Raising a lower bound with T1 and T2 operators, a few at a time: 8 electrons in 6 orbitals of NF at 1.85 Å

NF, with its nuclei 1.85 Å apart along z. We keep 8 electrons in 6 atom-centred combinations of ROHF/cc-pVTZ orbitals of the triplet, and freeze the other 8. They are 1 = px(F), 2 = py(F), 3 = p(N→F), 4 = p(F→N), 5 = px(N), 6 = py(N).

Let a_p and b_p remove an up and a down electron from orbital p, and E_pq = a_p†a_q + b_p†b_q. Then H = Σ h_pq E_pq + ½ Σ (pq|rs) (E_pq E_rs − δ_qr E_ps) is defined by these rounded integrals, with h_pq = h_qp and (pq|rs) = (qp|rs) = (rs|pq). Any others are set to zero. That can drop small repulsion integrals, apart from their mean field, which we add to h. With that and the rounding, this H is only a model of the active space. Energies are in millihartree.
h11 = −4869, h22 = −4869, h33 = −3408, h44 = −5060, h55 = −3178, h66 = −3178, h15 = −9, h26 = −9, h34 = −79
(11|11) = 892, (11|22) = 804, (11|33) = 310, (11|44) = 815, (11|55) = 271, (11|66) = 269, (22|22) = 892, (22|33) = 310, (22|44) = 815, (22|55) = 269, (22|66) = 271, (33|33) = 748, (33|44) = 358, (33|55) = 665, (33|66) = 665, (44|44) = 939, (44|55) = 301, (44|66) = 301, (55|55) = 746, (55|66) = 670, (66|66) = 746
(12|12) = 44, (14|14) = 50, (24|24) = 50, (34|34) = 8, (35|35) = 40, (36|36) = 40, (56|56) = 38
(11|15) = −5, (11|26) = −4, (11|34) = −13, (22|15) = −4, (22|26) = −5, (22|34) = −13, (33|15) = −3, (33|26) = −3, (33|34) = −4, (44|15) = −2, (44|26) = −2, (44|34) = −8, (55|15) = −7, (55|26) = −6, (55|34) = −11, (66|15) = −6, (66|26) = −7, (66|34) = −11
(13|35) = 2, (14|35) = 4, (15|34) = 2, (23|36) = 2, (24|36) = 4, (26|34) = 2, (35|45) = −2, (36|46) = −2

E₀ is the lowest energy of this finite-basis H for 8 electrons with total spin 1. ⟨H⟩ is linear in the moments γ_pq = ⟨E_pq⟩ and Γ(pq|rs) = ⟨E_pq E_rs⟩ − δ_qr γ_ps, the spin-free one- and two-electron reduced density matrices (RDMs). As H is real, we can take the state to be real, with γ_pq = γ_qp and Γ(pq|rs) = Γ(rs|pq) = Γ(qp|sr). Minimizing ⟨H⟩ over all values of the moments that meet a chosen set of necessary conditions is a semidefinite program, and gives a lower bound (the variational 2-RDM method, or bootstrap).

Our operators are the excitations E_pq, the triplet excitations M_pq = √6 b_p†a_q, the singlet pairs S_pq = b_q a_p + b_p a_q, the triplet pairs T_pq = √6 a_q a_p, the hole pairs S† and T†, and c_p = √2 a_p and c†. The square roots only clear fractions. Averaging a state over all directions of its spin leaves γ and Γ unchanged, so we always do so, for trial states too. Then γ and Γ determine the averages of our operators' products, through ⟨a_p†a_q⟩ = γ_pq/2, ⟨a_p†b_r†b_s a_q⟩ = [2Γ(pq|rs) + Γ(ps|rq)]/6 and ⟨a_p†a_r†a_s a_q⟩ = [Γ(pq|rs) − Γ(ps|rq)]/6, and the same with a and b exchanged.

The N-representability conditions that we impose are:
- Sum rules, two for the number of electrons and one for the total spin: Σ γ_pp = 8, Σ_r Γ(pq|rr) = 7γ_pq and Σ Γ(pq|qp) = −20.
- The square O†O has ⟨O†O⟩ ≥ 0 for every real combination O of the operators in a chosen basis, so that their moment matrix ⟨A†B⟩ is positive semidefinite. It has a block for each type of operator, and the constant 1 counts as type E. Complete blocks give the P (S, T), Q (S†, T†) and G (E, M) conditions.

For a cubic operator O, the three-body terms cancel in the anticommutator {O†, O} = O†O + OO†, which we take as its square. So ⟨{O†, O}⟩ ≥ 0 is one more condition on the same moments (Erdahl). Cubic operators in the basis get blocks of their own, with entries ⟨{A†, B}⟩. The blocks Ec and Ma hold the products E_pq c_r (spin 1/2) and M_pq a_r (spin 3/2), and if complete they give the T2 condition. Sc and Ta hold S_pq c_r (spin 1/2) and T_pq a_r (spin 3/2), and give T1. Not all are independent, as S_pq c_r + S_qr c_p + S_rp c_q = 0.

This H is small enough to diagonalize, so we do that first. To make a trial state, we take the main kets of the exact lowest state, and optimize and round their amplitudes. This trial state, which we don't normalize, gives an upper bound. In its kets, pq creates the singlet pair a_p†b_q† + a_q†b_p†, pp creates a_p†b_p†, and a lone p creates a_p†.
ψ = 100|11 22 34 5 6⟩ + 78|11 22 44 5 6⟩ + 26|11 22 33 5 6⟩ + 16|11 44 66 2 5⟩ − 16|22 44 55 1 6⟩ + 14|11 22 35 4 6⟩ − 14|11 22 36 4 5⟩ + 7|11 34 66 2 5⟩ − 7|22 34 55 1 6⟩ − 2|11 33 44 2 5⟩ + 2|22 33 44 1 6⟩ − |11 33 44 5 6⟩ + |11 33 66 2 5⟩ + |11 35 66 2 4⟩ − |22 33 44 5 6⟩ − |22 33 55 1 6⟩ − |22 36 55 1 4⟩ + |44 55 66 1 2⟩
Its energy is U ≈ −20147.812, and its correlation energy, counted from the determinant of its most occupied natural orbitals, is 71. The orbitals hold 1.98, 1.98, 0.74, 1.26, 1.01 and 1.01 electrons, each rounded separately. By the gap we mean U minus the lower bound, and by a gain or loss a rise or fall of the lower bound. We also use E₀ to judge our progress and decide when to stop.

We start with every linear and quadratic operator in the basis. The bound is then −20154.94.

At each step we look for single operators or small groups that would rule out the current minimizer, and shortlist them, mainly by cheap estimates that use ψ. We try each candidate by solving again, and keep the one that raises the bound most per operator. Those that we show or work through are picked afterwards: the winner, and a sample that favours large gains and violations. Choices are made before rounding, and ties or very near ties are broken arbitrarily. Gains, losses and computed bounds follow from the rounded gaps, so a very small gain or loss shows as zero. Moments, matrix entries, weights and other diagnostics are each rounded from unrounded values, so they can disagree in the last digits, or show as zero when small. Numbers are computed in floating point unless they are called proved. Proved bounds are rounded outwards, and the windows between them come from the printed numbers, as do percentages. By the minimizer we mean the optimal moments, taken near their analytic centre if they aren't unique.

In tables, O combines the new operators, and perhaps some already in the basis, so that its square has a negative average at the minimizer.

Steps 1 to 4, showing only what we keep:
step | gap | add | O | ⟨{O†, O}⟩ | in ψ | gain
1 | 7.13 | E53c4, E54c3 | E53c4 − 0.4 E54c3 | −0.14 | 0.017 | 0.81
2 | 6.32 | E63c4, E64c3 | E63c4 − 0.5 E64c3 | −0.19 | 0.003 | 1.92
3 | 4.40 | M43a4, M53a5, M63a6 | M43a4 + 0.1 M53a5 + 0.1 M63a6 | −0.076 | 0.041 | 1.08
4 | 3.32 | S33c4, S44c3 | S33c4 + 0.5 S44c3 | −0.085 | 0.0043 | 0.28

Step 5. The gap is 3.04. We try 48 candidates, and show 6.
The off-diagonal moments that lower the minimizer's energy most, relative to ψ, are Γ(35|53) = −0.592 (−0.566 in ψ; coefficient 40 in ⟨H⟩, counting every term with this moment), Γ(36|63) = −0.592 (−0.566 in ψ; coefficient 40 in ⟨H⟩) and Γ(14|41) = −1.252 (−1.244 in ψ; coefficient 50 in ⟨H⟩).
Gains from some candidates: E53c3 and E54c4 → 0.05; E63c3 and E64c4 → 0.05; M64a6 → 0.04; S15c3 and S66c4 → 0.09; S26c3 → 0.03; S66c4 → 0.04.
A larger group can help where its members can't. So when progress is slow, we may also add many of a block's operators at once, and repeatedly drop those that the certificate needs least. Of the groups along the way that are small enough for one step (never over 14) and keep over 15% of the gain that the pruning starts with, we take the one that gains most per operator. Blocks that are hardly violated or lack fewer than four operators are left out. A dash means that the operators added gain too little to be worth pruning, or that pruning left no such group. In blocks Ec, Ma and Sc the pruning starts from only 64 of the missing operators.
block | lowest eigenvalue if complete | missing operators | gain from all | group left by pruning | its gain | per operator
Ec | −0.048 | 212 | 2.27 | E16c4, E25c4, E54c4, E56c3, E64c4, E65c3 | 0.16 | 0.027
Ma | −0.041 | 87 | 0.38 | M33a4, M54a5, M64a6 | 0.10 | 0.033
Sc | −0.085 | 88 | 1.68 | S15c3, S26c3, S55c4, S66c4 | 0.27 | 0.068
We keep S15c3, S26c3, S55c4 and S66c4.

The dual solution is a certificate: it writes ⟨H⟩ as the bound plus nonnegative terms, such as weighted squares. A term's slack is its value in ψ, so the slacks add up to the gap and show where the bound, or ψ, falls short. In a tight certificate, an operator's square can therefore have a large weight only if the operator nearly annihilates ψ. A certificate's split into squares isn't unique, so squares that we quote in different places can come from different splits.

Step 6. The gap is 2.768. We try 32 candidates, and show 11.
(a) The minimizer has Γ(35|53) = −0.596 (−0.566 in ψ; coefficient 40 in ⟨H⟩) and γ55 = 1.005 (1.015 in ψ). For A = E53c4, B = E54c3 and C = E54c4,
⟨{A†, A}⟩ = 2γ55 + Γ(33|44) + 2Γ(35|53) − Γ(44|55) = 0.253
⟨{A†, B}⟩ = −γ55 + Γ(34|43) − Γ(35|53) − Γ(45|54) = 0.552, ⟨{B†, B}⟩ = 2γ55 + Γ(33|44) − Γ(33|55) + 2Γ(45|54) = 1.20
⟨{A†, C}⟩ = Γ(34|44) + Γ(35|54) = 0.173, ⟨{B†, C}⟩ = Γ(34|44) − Γ(34|55) − Γ(35|54) = 0.23, ⟨{C†, C}⟩ = γ55 + Γ(44|44) − Γ(44|55) = 0.32
So O = A − 0.4B − 0.2C has ⟨{O†, O}⟩ = −0.016, against 0.018 in ψ.
Adding E54c4 gains 0.083.
(b) The minimizer has γ44 = 1.281 (1.257 in ψ) and Γ(11|55) = 1.96 (2.00 in ψ). For A = S55c4, B = S35c1, C = S15c3 and D = S45c1,
⟨{A†, A}⟩ = 8 − 4γ44 − 8γ55 + 4Γ(44|55) + 4Γ(55|55) = 0.162
⟨{A†, B}⟩ = 2Γ(14|35) = −0.127, ⟨{B†, B}⟩ = 4 − 2γ11 − 2γ33 − 2γ55 + Γ(11|33) + Γ(11|55) + 2Γ(33|55) + 2Γ(35|53) = 0.303
⟨{A†, C}⟩ = 2Γ(15|34) = 0.348, ⟨{B†, C}⟩ = −2 + γ11 + γ33 + γ55 − Γ(11|55) + Γ(13|31) − Γ(15|51) − Γ(33|55) − Γ(35|53) = −0.156, ⟨{C†, C}⟩ = 4 − 2γ11 − 2γ33 − 2γ55 + Γ(11|33) + 2Γ(11|55) + 2Γ(15|51) + Γ(33|55) = 0.75
⟨{A†, D}⟩ = 2γ15 + 2Γ(14|45) − 2Γ(15|55) = −0.216, ⟨{B†, D}⟩ = −2γ34 + Γ(11|34) + 2Γ(34|55) + 2Γ(35|54) = 0.722, ⟨{C†, D}⟩ = γ34 + Γ(13|41) − Γ(34|55) − Γ(35|54) = −0.36, ⟨{D†, D}⟩ = 4 − 2γ11 − 2γ44 − 2γ55 + Γ(11|44) + Γ(11|55) + 2Γ(44|55) + 2Γ(45|54) = 1.76
So O = A + 0.9B − 0.4C − 0.3D has ⟨{O†, O}⟩ = −0.056, against 0.072 in ψ.
Adding S35c1 and S45c1 gains 0.211, and separately they gain 0.083 and 0.011.
Gains from other candidates: E53c3 → 0.072; E53c3 and E54c4 → 0.096; E63c3 and E64c4 → 0.096; E64c4 → 0.083; M33a4 → 0.035; S13c5 → 0.083; S35c1 → 0.083; S36c2 and S46c2 → 0.211; S55c3 → 0.036.
We keep S35c1 and S45c1. The new certificate has S45c1 in the square of S55c4 + 0.45 S35c1 − 0.43 S15c3 − 0.13 S45c1 + …, with weight 8.4, and its cross terms with S45c1 supply −3.0 of the coefficient −4 of Γ(35|54) in ⟨H⟩.

Step 7. The gap is 2.557. We try 32 candidates, and show 8.
Slack in each block or other part of the certificate, leaving out any that rounds to zero: E 0.28, M 0.02, S 0.68, S† 0.15, T† 0.22, Ec 0.19, Ma 0.65, Sc 0.37.
Terms with most slack, taking at most one from each block: the square of M43a4 + 0.12 M63a6 + 0.12 M53a5 with weight 16 has 0.7; the square of S56 − 0.12 S25 − 0.12 S16 + … with weight 45 has 0.34.
(a) The minimizer has Γ(22|66) = 1.95 (2.00 in ψ) and γ44 = 1.280 (1.257 in ψ). For A = S36c2, B = S66c4, C = S26c3 and D = S46c2,
⟨{A†, A}⟩ = 4 − 2γ22 − 2γ33 − 2γ66 + Γ(22|33) + Γ(22|66) + 2Γ(33|66) + 2Γ(36|63) = 0.294
⟨{A†, B}⟩ = 2Γ(24|36) = −0.134, ⟨{B†, B}⟩ = 8 − 4γ44 − 8γ66 + 4Γ(44|66) + 4Γ(66|66) = 0.163
⟨{A†, C}⟩ = −2 + γ22 + γ33 + γ66 − Γ(22|66) + Γ(23|32) − Γ(26|62) − Γ(33|66) − Γ(36|63) = −0.151, ⟨{B†, C}⟩ = 2Γ(26|34) = 0.347, ⟨{C†, C}⟩ = 4 − 2γ22 − 2γ33 − 2γ66 + Γ(22|33) + 2Γ(22|66) + 2Γ(26|62) + Γ(33|66) = 0.74
⟨{A†, D}⟩ = −2γ34 + Γ(22|34) + 2Γ(34|66) + 2Γ(36|64) = 0.717, ⟨{B†, D}⟩ = 2γ26 + 2Γ(24|46) − 2Γ(26|66) = −0.211, ⟨{C†, D}⟩ = γ34 + Γ(23|42) − Γ(34|66) − Γ(36|64) = −0.36, ⟨{D†, D}⟩ = 4 − 2γ22 − 2γ44 − 2γ66 + Γ(22|44) + Γ(22|66) + 2Γ(44|66) + 2Γ(46|64) = 1.75
So O = A + B − 0.4C − 0.4D has ⟨{O†, O}⟩ = −0.089, against 0.091 in ψ.
Adding S36c2 and S46c2 gains 0.337, and separately they gain 0.147 and 0.012.
(b) The minimizer has Γ(36|63) = −0.595 (−0.566 in ψ; coefficient 40 in ⟨H⟩) and γ66 = 1.001 (1.015 in ψ). For A = E63c4, B = E64c3 and C = E24c4,
⟨{A†, A}⟩ = 2γ66 + Γ(33|44) + 2Γ(36|63) − Γ(44|66) = 0.2585
⟨{A†, B}⟩ = −γ66 + Γ(34|43) − Γ(36|63) − Γ(46|64) = 0.5581, ⟨{B†, B}⟩ = 2γ66 + Γ(33|44) − Γ(33|66) + 2Γ(46|64) = 1.205
⟨{A†, C}⟩ = Γ(24|36) = −0.067, ⟨{B†, C}⟩ = −Γ(24|36) − Γ(26|34) = −0.106, ⟨{C†, C}⟩ = γ22 − Γ(22|44) + Γ(44|44) = 0.08
So O = A − 0.44B + 0.2C has ⟨{O†, O}⟩ = −0.0043, against 0.0074 in ψ.
Adding E24c4 gains 0.061.
Gains from other candidates: M33a4, M54a5 and M64a6 → 0.148; S14c5 → 0.026; S15c4 → 0.026; S33c6, S36c4 and S44c6 → 0.078; S36c2 → 0.147; S55c3 → 0.057.
We keep S36c2 and S46c2.

Step 8. The gap is 2.220. We try 48 candidates, and show 4.
Gains from some candidates: E31c3 → 0.029; M33a4, M54a5 and M64a6 → 0.105; M33a4 and M64a6 → 0.036; S55c3 → 0.030.
We again add many operators at once and prune them. In blocks Ec, Ma and Sc the pruning starts from only 64 of the missing operators.
block | lowest eigenvalue if complete | missing operators | gain from all | group left by pruning | its gain | per operator
Ec | −0.040 | 212 | 1.487 | E34c6, E35c4, E36c4, E43c6, E46c3, E46c4, E53c3, E63c3 | 0.131 | 0.016
Ma | −0.030 | 87 | 0.228 | M33a4, M54a5, M64a6 | 0.105 | 0.035
Sc | −0.072 | 80 | 0.864 | S35c4, S36c4, S45c3, S46c3 | 0.150 | 0.038
We keep S35c4, S36c4, S45c3 and S46c3.

Step 9. The gap is 2.070. We try 38 candidates, and show 4.
Gains from some candidates: M64a6 → 0.019; S33c5 and S44c5 → 0.043; S44c5 → 0.039; S44c6 → 0.039.
We again add many operators at once and prune them. In blocks Ec, Ma and Sc the pruning starts from only 64 of the missing operators.
block | lowest eigenvalue if complete | missing operators | gain from all | group left by pruning | its gain | per operator
Ec | −0.054 | 212 | 1.370 | E33c4, E43c4, E44c3, E51c3, E53c3, E55c3, E55c4, E62c3, E63c3, E66c3, E66c4 | 0.106 | 0.010
Ma | −0.039 | 87 | 0.182 | M33a6, M34a6, M43a6, M44a6, M64a6 | 0.054 | 0.011
Sc | −0.10 | 76 | 0.714 | S11c6, S25c1, S56c1 | 0.127 | 0.042
We keep S11c6, S25c1 and S56c1.

Step 10. The gap is 1.943. We try 30 candidates, and show 12.
(a) The minimizer has Γ(36|64) = −0.42 (−0.47 in ψ; coefficient −4 in ⟨H⟩). For A = E63c4, B = E63c3 and C = E64c4,
⟨{A†, A}⟩ = 2γ66 + Γ(33|44) + 2Γ(36|63) − Γ(44|66) = 0.27
⟨{A†, B}⟩ = Γ(33|34) − Γ(34|66) − Γ(36|64) = −0.178, ⟨{B†, B}⟩ = γ66 + Γ(33|33) − Γ(33|66) = 0.34
⟨{A†, C}⟩ = Γ(34|44) + Γ(36|64) = 0.177, ⟨{B†, C}⟩ = Γ(34|34) = 0.18, ⟨{C†, C}⟩ = γ66 + Γ(44|44) − Γ(44|66) = 0.32
So O = A + 0.9B − 0.9C has ⟨{O†, O}⟩ = −0.13, against 0.024 in ψ.
Adding E63c3 and E64c4 gains 0.074, and separately they gain 0.051 and 0.047.
(b) The minimizer has γ33 = 0.757 (0.743 in ψ) and γ34 = 0.789 (0.796 in ψ; coefficient −158 in ⟨H⟩). For A = S55c3 and B = S55c4,
⟨{A†, A}⟩ = 8 − 4γ33 − 8γ55 + 4Γ(33|55) + 4Γ(55|55) = 0.005
⟨{A†, B}⟩ = −4γ34 + 4Γ(34|55) = 0.080, ⟨{B†, B}⟩ = 8 − 4γ44 − 8γ55 + 4Γ(44|55) + 4Γ(55|55) = 0.14
So O = A − 0.5B has ⟨{O†, O}⟩ = −0.040, against 0.0030 in ψ.
Adding S55c3 gains 0.010.
(c) The minimizer has γ44 = 1.275 (1.257 in ψ) and Γ(36|63) = −0.581 (−0.566 in ψ; coefficient 40 in ⟨H⟩). For A = S36c4, B = S46c3 and C = S44c6,
⟨{A†, A}⟩ = 4 − 2γ33 − 2γ44 − 2γ66 + Γ(33|44) + 2Γ(33|66) + 2Γ(36|63) + Γ(44|66) = 0.268
⟨{A†, B}⟩ = −2 + γ33 + γ44 + γ66 − Γ(33|66) + Γ(34|43) − Γ(36|63) − Γ(44|66) − Γ(46|64) = 0.562, ⟨{B†, B}⟩ = 4 − 2γ33 − 2γ44 − 2γ66 + Γ(33|44) + Γ(33|66) + 2Γ(44|66) + 2Γ(46|64) = 1.18
⟨{A†, C}⟩ = 2γ34 − 2Γ(34|44) − 2Γ(34|66) − 2Γ(36|64) = −0.359, ⟨{B†, C}⟩ = 2γ34 − 2Γ(34|44) + 2Γ(36|64) = −0.46, ⟨{C†, C}⟩ = 8 − 8γ44 − 4γ66 + 4Γ(44|44) + 4Γ(44|66) = 1.39
So O = A − 0.4B + 0.1C has ⟨{O†, O}⟩ = −0.014, against 0.015 in ψ.
Adding S44c6 gains 0.067.
Gains from other candidates: E53c3 → 0.014; E63c3 → 0.051; E64c4 → 0.047; M23a6, M24a6 and M54a5 → 0.053; M54a5 → 0.035; S22c3 → 0.027; S26c4 → 0.016; S33c6 → 0.066; S33c6 and S44c6 → 0.083.
We keep S44c6, which takes three electrons from p(F→N) and py(N). The new certificate has S44c6 in the square of S36c4 − 0.51 S56c1 − 0.45 S46c3 + 0.04 S44c6 + …, with weight 12, and its cross terms with S44c6 supply −2.4 of the coefficient −4 of Γ(36|64) in ⟨H⟩.

Step 11. The gap is 1.876. We try 30 candidates, and show 9.
Slack by part: E 0.16, M 0.02, S† 0.29, T† 0.05, Ec 0.04, Ma 0.56, Sc 0.76.
(a) The minimizer has Γ(35|54) = −0.436 (−0.467 in ψ; coefficient −4 in ⟨H⟩). For A = E53c4, B = E53c3 and C = E54c4,
⟨{A†, A}⟩ = 2γ55 + Γ(33|44) + 2Γ(35|53) − Γ(44|55) = 0.27
⟨{A†, B}⟩ = Γ(33|34) − Γ(34|55) − Γ(35|54) = −0.175, ⟨{B†, B}⟩ = γ55 + Γ(33|33) − Γ(33|55) = 0.34
⟨{A†, C}⟩ = Γ(34|44) + Γ(35|54) = 0.163, ⟨{B†, C}⟩ = Γ(34|34) = 0.179, ⟨{C†, C}⟩ = γ55 + Γ(44|44) − Γ(44|55) = 0.32
So O = A + 0.9B − 0.9C has ⟨{O†, O}⟩ = −0.094, against 0.024 in ψ.
Adding E53c3 and E54c4 gains 0.052, and separately they gain 0.032 and 0.022.
(b) The minimizer has Γ(44|44) = 0.608 (0.574 in ψ). For A = M43a4, B = M53a5, C = M63a6 and D = M64a6,
⟨{A†, A}⟩ = 3γ44 − Γ(33|44) − 2Γ(34|43) − 3Γ(44|44) = 0.1134
⟨{A†, B}⟩ = −Γ(44|55) − 2Γ(45|54) = −0.492, ⟨{B†, B}⟩ = 3γ55 − Γ(33|55) − 2Γ(35|53) − 3Γ(55|55) = 3.35
⟨{A†, C}⟩ = −Γ(44|66) − 2Γ(46|64) = −0.497, ⟨{B†, C}⟩ = −Γ(55|66) − 2Γ(56|65) = 0.96, ⟨{C†, C}⟩ = 3γ66 − Γ(33|66) − 2Γ(36|63) − 3Γ(66|66) = 3.35
⟨{A†, D}⟩ = Γ(34|66) + 2Γ(36|64) = −0.125, ⟨{B†, D}⟩ = 0, ⟨{C†, D}⟩ = −Γ(34|66) − 2Γ(36|64) = 0.12, ⟨{D†, D}⟩ = 3γ66 − Γ(44|66) − 2Γ(46|64) − 3Γ(66|66) = 2.44
So O = A + 0.11B + 0.1C + 0.05D has ⟨{O†, O}⟩ = −0.0043, against 0.036 in ψ.
Adding M64a6 gains 0.060.
Gains from other candidates: S14c5 → 0.024; S26c4 → 0.016; S33c5 → 0.033; S33c5 and S44c5 → 0.055; S33c6 → 0.016; S44c5 → 0.051; S66c3 → 0.002.
We keep M64a6, which takes two electrons from p(F→N) and py(N) and puts one into py(N). The new certificate has M64a6 in the square of M43a4 + 0.11 M53a5 + 0.11 M63a6 + 0.04 M64a6, with weight 14.

Step 12. The gap is 1.816. We try 43 candidates, and show 6.
Terms with most slack: the square of M43a4 + 0.11 M53a5 + 0.11 M63a6 + 0.04 M64a6 with weight 14 has 0.50; the square of S56c1 − 0.12 S25c1 + 0.11 S36c4 − 0.07 S46c3 + … with weight 28 has 0.32.
add | O | ⟨{O†, O}⟩ | in ψ | gain
M51a3, M51a4 | M43a4 + 0.12 M53a5 + 0.11 M63a6 − 0.05 M51a3 + 0.04 M51a4 + 0.04 M64a6 | −0.0012 | 0.035 | 0.015
S22c4 | S33c4 + 0.15 S44c3 + 0.15 S55c4 + 0.08 S26c3 + 0.01 S22c4 | −0.00040 | 0.0020 | 0.020
S33c5, S44c5 | S35c4 − 0.5 S33c5 + 0.5 S44c5 | −0.10 | 0.019 | 0.049
S33c6 | S36c4 − 0.5 S33c6 + 0.5 S44c6 | −0.023 | 0.019 | 0.042
S44c5 | S35c4 − 0.4 S45c3 + 0.1 S44c5 | −0.0081 | 0.015 | 0.047
S66c3 | S66c4 + 0.9 S66c3 − 0.6 S26c3 | −0.020 | 0.017 | 0.004
We keep S44c5, which takes three electrons from p(F→N) and px(N).

Step 13. The gap is 1.769. We try 29 candidates, and show 12.
(a) The minimizer has Γ(36|63) = −0.581 (−0.566 in ψ; coefficient 40 in ⟨H⟩) and Γ(44|66) = 1.299 (1.283 in ψ). For A = E63c4, B = E64c3, C = E63c3 and D = E32c3,
⟨{A†, A}⟩ = 2γ66 + Γ(33|44) + 2Γ(36|63) − Γ(44|66) = 0.2706
⟨{A†, B}⟩ = −γ66 + Γ(34|43) − Γ(36|63) − Γ(46|64) = 0.5633, ⟨{B†, B}⟩ = 2γ66 + Γ(33|44) − Γ(33|66) + 2Γ(46|64) = 1.173
⟨{A†, C}⟩ = Γ(33|34) − Γ(34|66) − Γ(36|64) = −0.149, ⟨{B†, C}⟩ = Γ(33|34) + Γ(36|64) = −0.257, ⟨{C†, C}⟩ = γ66 + Γ(33|33) − Γ(33|66) = 0.33
⟨{A†, D}⟩ = −Γ(23|64) = −0.023, ⟨{B†, D}⟩ = 2Γ(23|64) = 0.05, ⟨{C†, D}⟩ = Γ(23|63) = −0.01, ⟨{D†, D}⟩ = 2γ33 + Γ(22|33) + 2Γ(23|32) − Γ(33|33) = 1.43
So O = A − 0.46B + 0.1C + 0.03D has ⟨{O†, O}⟩ = −0.0038, against 0.0058 in ψ.
Adding E32c3 and E63c3 gains 0.014, and separately they gain 0.002 and 0.006.
(b) The minimizer has Γ(36|64) = −0.449 (−0.467 in ψ; coefficient −4 in ⟨H⟩) and γ44 = 1.274 (1.257 in ψ). For A = S36c4, B = S33c6 and C = S44c6,
⟨{A†, A}⟩ = 4 − 2γ33 − 2γ44 − 2γ66 + Γ(33|44) + 2Γ(33|66) + 2Γ(36|63) + Γ(44|66) = 0.272
⟨{A†, B}⟩ = 2γ34 − 2Γ(33|34) + 2Γ(36|64) = 0.298, ⟨{B†, B}⟩ = 8 − 8γ33 − 4γ66 + 4Γ(33|33) + 4Γ(33|66) = 1.23
⟨{A†, C}⟩ = 2γ34 − 2Γ(34|44) − 2Γ(34|66) − 2Γ(36|64) = −0.300, ⟨{B†, C}⟩ = 4Γ(34|34) = 0.720, ⟨{C†, C}⟩ = 8 − 8γ44 − 4γ66 + 4Γ(44|44) + 4Γ(44|66) = 1.38
So O = A − 0.5B + 0.5C has ⟨{O†, O}⟩ = −0.034, against 0.019 in ψ.
Adding S33c6 gains 0.055.
Gains from other candidates: E32c3 and E64c4 → 0.015; E63c3 → 0.006; E63c3 and E64c4 → 0.046; M54a5 → 0.037; S11c4 → 0.021; S15c4 → 0.021; S22c4 → 0.020; S33c5 → 0.002; S55c3 → 0.011; S66c3 → 0.015.
We keep S33c6, which takes three electrons from p(N→F) and py(N). The new certificate has S33c6 in the square of S56c1 + 0.55 S36c4 − 0.24 S46c3 − 0.04 S33c6 + …, with weight 21, and its cross terms with S33c6 supply −2.9 of the coefficient −4 of Γ(36|64) in ⟨H⟩.

Step 14. The gap is 1.714. We try 33 candidates, and show 9.
add | O | ⟨{O†, O}⟩ | in ψ | gain
E32c3, E42c4, E66c2 | E63c4 − 0.5 E64c3 + 0.2 E32c3 + 0.2 E42c4 + 0.2 E66c2 | −0.0074 | 0.0074 | 0.024
M33a4 | M43a4 + 0.12 M53a5 + 0.11 M63a6 − 0.09 M33a4 + 0.037 M64a6 | −0.00045 | 0.035 | 0.006
M54a5 | M43a4 + 0.11 M53a5 + 0.11 M63a6 + 0.04 M64a6 + 0.03 M54a5 | −0.0020 | 0.034 | 0.024
M54a5, M62a3, M62a4 | M43a4 + 0.12 M63a6 + 0.11 M53a5 − 0.07 M62a3 + 0.06 M62a4 + 0.04 M54a5 | −0.0013 | 0.035 | 0.039
S11c3 | S33c4 + 0.2 S55c4 + 0.14 S44c3 + 0.09 S26c3 + 0.02 S11c3 | −0.00086 | 0.0032 | 0.034
S14c5 | S55c4 − 0.3 S15c3 + 0.3 S35c1 + 0.1 S14c5 | −0.0019 | 0.0080 | 0.023
S33c1 | S35c4 − 0.46 S45c3 + 0.05 S33c1 + 0.03 S44c5 | −0.00088 | 0.0029 | 0.009
S55c3 | S55c3 − 0.5 S55c4 | −0.015 | 0.0030 | 0.003
S66c3 | S66c4 + 0.8 S66c3 − 0.5 S26c3 | −0.020 | 0.0085 | 0.007
We keep S11c3, which takes three electrons from px(F) and p(N→F).

Step 15. The gap is 1.680. We try 34 candidates, and show 13.
(a) The minimizer has γ33 = 0.756 (0.743 in ψ) and γ34 = 0.790 (0.796 in ψ; coefficient −158 in ⟨H⟩). For A = S55c3 and B = S55c4,
⟨{A†, A}⟩ = 8 − 4γ33 − 8γ55 + 4Γ(33|55) + 4Γ(55|55) = 0.019
⟨{A†, B}⟩ = −4γ34 + 4Γ(34|55) = 0.069, ⟨{B†, B}⟩ = 8 − 4γ44 − 8γ55 + 4Γ(44|55) + 4Γ(55|55) = 0.135
So O = A − 0.5B has ⟨{O†, O}⟩ = −0.016, against 0.0030 in ψ.
Adding S55c3 gains 0.003. The new minimizer satisfies this square mainly by moving Γ(34|55) from 0.8072 to 0.8024.
(b) The minimizer has γ44 = 1.273 (1.257 in ψ) and Γ(26|34) = 0.166 (0.135 in ψ; coefficient 4 in ⟨H⟩). For A = S66c4, B = S26c3, C = S36c2 and D = S22c3,
⟨{A†, A}⟩ = 8 − 4γ44 − 8γ66 + 4Γ(44|66) + 4Γ(66|66) = 0.15283
⟨{A†, B}⟩ = 2Γ(26|34) = 0.33163, ⟨{B†, B}⟩ = 4 − 2γ22 − 2γ33 − 2γ66 + Γ(22|33) + 2Γ(22|66) + 2Γ(26|62) + Γ(33|66) = 0.7452
⟨{A†, C}⟩ = 2Γ(24|36) = −0.1145, ⟨{B†, C}⟩ = −2 + γ22 + γ33 + γ66 − Γ(22|66) + Γ(23|32) − Γ(26|62) − Γ(33|66) − Γ(36|63) = −0.1696, ⟨{C†, C}⟩ = 4 − 2γ22 − 2γ33 − 2γ66 + Γ(22|33) + Γ(22|66) + 2Γ(33|66) + 2Γ(36|63) = 0.338
⟨{A†, D}⟩ = 0, ⟨{B†, D}⟩ = −4γ26 + 4Γ(22|26) + 2Γ(26|33) = 0.104, ⟨{C†, D}⟩ = 2γ26 − 2Γ(22|26) − 2Γ(23|36) − 2Γ(26|33) = −0.07, ⟨{D†, D}⟩ = 8 − 8γ22 − 4γ33 + 4Γ(22|22) + 4Γ(22|33) = 2.98
So O = A − 0.42B + 0.13C + 0.02D has ⟨{O†, O}⟩ = −0.00074, against 0.0084 in ψ.
Adding S22c3 gains 0.034.
Gains from other candidates: E23c3 and E24c3 → 0.008; E32c3, E42c4 and E66c2 → 0.022; E56c2 → 0.003; M51a3, M51a4 and M54a5 → 0.039; M54a5 → 0.024; S14c5 → 0.031; S15c4 → 0.031; S22c6 and S66c2 → 0.025; S25c6 → 0.008; S66c2 → 0.011; S66c3 → 0.007.
We keep S22c3, which takes three electrons from py(F) and p(N→F). The new certificate has S22c3 in the square of S66c4 + 0.81 S33c4 + 0.36 S55c4 + 0.03 S22c3 + …, with weight 13.

Step 16. The gap is 1.646. We try 41 candidates, and show 7.
add | O | ⟨{O†, O}⟩ | in ψ | gain
E32c3, E42c4, E66c2 | E63c4 − 0.5 E64c3 + 0.2 E32c3 + 0.2 E42c4 + 0.2 E66c2 | −0.0078 | 0.0074 | 0.021
S14c5 | S55c4 − 0.3 S15c3 + 0.3 S35c1 + 0.1 S14c5 + 0.02 S11c3 | −0.0025 | 0.0067 | 0.032
S15c4 | S55c4 − 0.27 S15c3 + 0.2 S35c1 − 0.12 S15c4 − 0.08 S45c1 + 0.02 S11c3 | −0.0025 | 0.0030 | 0.032
S24c6 | S66c4 − 0.35 S26c3 + 0.23 S36c2 + 0.07 S24c6 + 0.02 S22c3 | −0.0017 | 0.0070 | 0.027
S25c6, S56c2 | S35c4 − 0.47 S45c3 + 0.1 S56c2 − 0.02 S25c6 + 0.02 S44c5 | −0.0010 | 0.0039 | 0.011
S55c3 | S55c3 − 0.5 S55c4 | −0.016 | 0.0030 | 0.002
S56c2 | S35c4 − 0.47 S45c3 + 0.1 S56c2 + 0.02 S44c5 | −0.00059 | 0.0037 | 0.005
We keep S14c5, which takes three electrons from px(F), p(F→N) and px(N).

Step 17. The gap is 1.614. We try 34 candidates, and show 9.
(a) The minimizer has γ44 = 1.274 (1.257 in ψ) and Γ(26|34) = 0.165 (0.135 in ψ; coefficient 4 in ⟨H⟩). For A = S66c4, B = S26c3, C = S36c2 and D = S24c6,
⟨{A†, A}⟩ = 8 − 4γ44 − 8γ66 + 4Γ(44|66) + 4Γ(66|66) = 0.15125
⟨{A†, B}⟩ = 2Γ(26|34) = 0.32932, ⟨{B†, B}⟩ = 4 − 2γ22 − 2γ33 − 2γ66 + Γ(22|33) + 2Γ(22|66) + 2Γ(26|62) + Γ(33|66) = 0.7468
⟨{A†, C}⟩ = 2Γ(24|36) = −0.1146, ⟨{B†, C}⟩ = −2 + γ22 + γ33 + γ66 − Γ(22|66) + Γ(23|32) − Γ(26|62) − Γ(33|66) − Γ(36|63) = −0.1716, ⟨{C†, C}⟩ = 4 − 2γ22 − 2γ33 − 2γ66 + Γ(22|33) + Γ(22|66) + 2Γ(33|66) + 2Γ(36|63) = 0.341
⟨{A†, D}⟩ = 2γ26 − 2Γ(24|46) − 2Γ(26|44) − 2Γ(26|66) = −0.1737, ⟨{B†, D}⟩ = γ34 − Γ(22|34) − Γ(23|42) + Γ(36|64) = −0.460, ⟨{C†, D}⟩ = γ34 − Γ(22|34) − Γ(23|42) − Γ(34|66) − Γ(36|64) = −0.320, ⟨{D†, D}⟩ = 4 − 2γ22 − 2γ44 − 2γ66 + 2Γ(22|44) + Γ(22|66) + 2Γ(24|42) + Γ(44|66) = 1.26
So O = A − 0.35B + 0.23C + 0.07D has ⟨{O†, O}⟩ = −0.00075, against 0.0082 in ψ.
Adding S24c6 gains 0.032.
(b) The minimizer has Γ(34|66) = 0.793 (0.805 in ψ; coefficient −22 in ⟨H⟩) and γ44 = 1.274 (1.257 in ψ). For A = S66c4, B = S66c3 and C = S26c3,
⟨{A†, A}⟩ = 8 − 4γ44 − 8γ66 + 4Γ(44|66) + 4Γ(66|66) = 0.151
⟨{A†, B}⟩ = −4γ34 + 4Γ(34|66) = 0.011, ⟨{B†, B}⟩ = 8 − 4γ33 − 8γ66 + 4Γ(33|66) + 4Γ(66|66) = 0.037
⟨{A†, C}⟩ = 2Γ(26|34) = 0.329, ⟨{B†, C}⟩ = −4γ26 + 2Γ(26|33) + 4Γ(26|66) = 0.109, ⟨{C†, C}⟩ = 4 − 2γ22 − 2γ33 − 2γ66 + Γ(22|33) + 2Γ(22|66) + 2Γ(26|62) + Γ(33|66) = 0.75
So O = A + 0.8B − 0.5C has ⟨{O†, O}⟩ = −0.036, against 0.0085 in ψ.
Adding S66c3 gains 0.011.
Gains from other candidates: E32c3 → 0.005; M54a5 → 0.026; S12c6, S56c2 and S66c1 → 0.008; S25c6 → 0.007; S26c5 and S56c2 → 0.011; S55c2 → 0.028; S55c3 → 0.009.
We keep S24c6, which takes three electrons from py(F), p(F→N) and py(N).

Step 18. The gap is 1.582. We try 36 candidates, and show 8.
add | O | ⟨{O†, O}⟩ | in ψ | gain
E32c3 | E63c4 − 0.48 E64c3 + 0.03 E32c3 | −0.0014 | 0.0044 | 0.003
M33a4 | M43a4 + 0.12 M53a5 + 0.12 M63a6 − 0.1 M33a4 + 0.03 M64a6 | −0.00079 | 0.036 | 0.010
M54a5 | M43a4 + 0.11 M53a5 + 0.11 M63a6 + 0.04 M64a6 + 0.03 M54a5 | −0.0021 | 0.034 | 0.026
S22c5, S56c2, S66c1 | S35c4 − 0.5 S45c3 + 0.4 S56c2 + 0.1 S66c1 + 0.03 S22c5 | −0.0014 | 0.0064 | 0.009
S55c2 | S56c1 − 0.11 S25c1 + 0.1 S55c2 + 0.06 S11c6 | −0.00092 | 0.011 | 0.032
S55c3 | S55c3 − 0.4 S55c4 | −0.015 | 0.0013 | 0.004
S56c2 | S35c4 − 0.47 S45c3 + 0.1 S56c2 + 0.02 S44c5 | −0.00038 | 0.0037 | 0.004
S66c3 | S66c4 + 0.8 S66c3 − 0.6 S26c3 | −0.013 | 0.020 | 0.006
We keep S55c2, which takes three electrons from py(F) and px(N).

Steps 19 and 20, showing only what we keep:
step | gap | add | O | ⟨{O†, O}⟩ | in ψ | gain
19 | 1.550 | S12c5 | S56c1 + 0.5 S55c2 + 0.1 S12c5 + 0.06 S11c6 | −0.0033 | 0.011 | 0.036
20 | 1.514 | M54a5 | M43a4 + 0.11 M53a5 + 0.11 M63a6 + 0.04 M64a6 + 0.03 M54a5 | −0.0021 | 0.034 | 0.026

At steps 4, 6, 10 and 16 we also tried adding many operators at once and pruning them, but got no better small group. With 35 operators added, the bound is −20149.300 and the gap is 1.488. We stop here, after trying two more steps and undoing them, because they gain little per operator. The first one's best candidate, S22c6 and S66c2, would gain 0.036, which is only 0.018 per operator. Adding many operators at once and pruning them gives no better small group.

Gains from completing one block: Ec → 0.889; Ma → 0.047; Sc → 0.253; Ta → 0.000.
Completing every cubic block would leave a gap of 0.439.

Call an orbital full if it holds over 1.5 electrons in ψ, empty if under 0.5, and otherwise half-full. This is what the bound loses when a whole class of operators is taken out of the basis, leaving aside the constant and any linear operators:
block | takes electrons from | puts them into | operators | loss
Ec | half-full, half-full | half-full | 4 | 0.000
Ma | half-full, half-full | half-full | 5 | 0.848
Sc | full, full, half-full | – | 5 | 0.304
Sc | full, half-full, half-full | – | 10 | 1.035
Sc | half-full, half-full, half-full | – | 11 | 1.51

The sum-of-squares certificate for the conditions that we chose, rounded to rational numbers and verified in exact arithmetic, proves E₀ ≥ −20149.300. These are some of its main squares:
weight | operator | slack
369 | E44 + 0.83 E11 + 0.8 E22 − 4.34 + … | 0.16
20 | S35c4 − 0.47 S45c3 + 0.03 S44c5 | 0.07
19 | S36c4 − 0.46 S46c3 + … | 0.05
18 | S55c4 − 0.3 S15c3 + 0.21 S66c4 + 0.2 S35c1 + … | 0.06
17 | S66c4 − 0.34 S26c3 + 0.16 S36c2 + 0.07 S24c6 + … | 0.10
14 | M43a4 + 0.11 M63a6 + 0.11 M53a5 + 0.04 M64a6 + … | 0.47
To see why S55c4 and S15c3 go together, note that S55c4|22 44 55 1 6⟩ = −2 S15c3|11 22 34 5 6⟩. These kets have amplitudes −16 and 100 in ψ, so they cancel in S55c4 − 0.32 S15c3. Its square averages to 0.0078 in ψ, against 0.10 for S55c4 alone.
Note that S66c4|11 44 66 2 5⟩ = 2 S26c3|11 22 34 5 6⟩. These kets have amplitudes 16 and 100 in ψ, so they cancel in S66c4 − 0.32 S26c3. Its square averages to 0.0078 in ψ, against 0.10 for S66c4 alone.
Note that M43a4|11 22 36 4 5⟩ = M63a6|11 22 34 5 6⟩. These kets have amplitudes −14 and 100 in ψ, so they cancel in M43a4 + 0.14 M63a6. Its square averages to 0.075 in ψ, against 0.14 for M43a4 alone.

With the trial state, we have proved −20149.300 ≤ E₀ ≤ −20147.811, a window of 1.489, or 2.1% of ψ's correlation energy. Our earlier diagonalization gave E₀ ≈ −20147.864, so the lower bound is off by 1.436 and the upper by 0.053.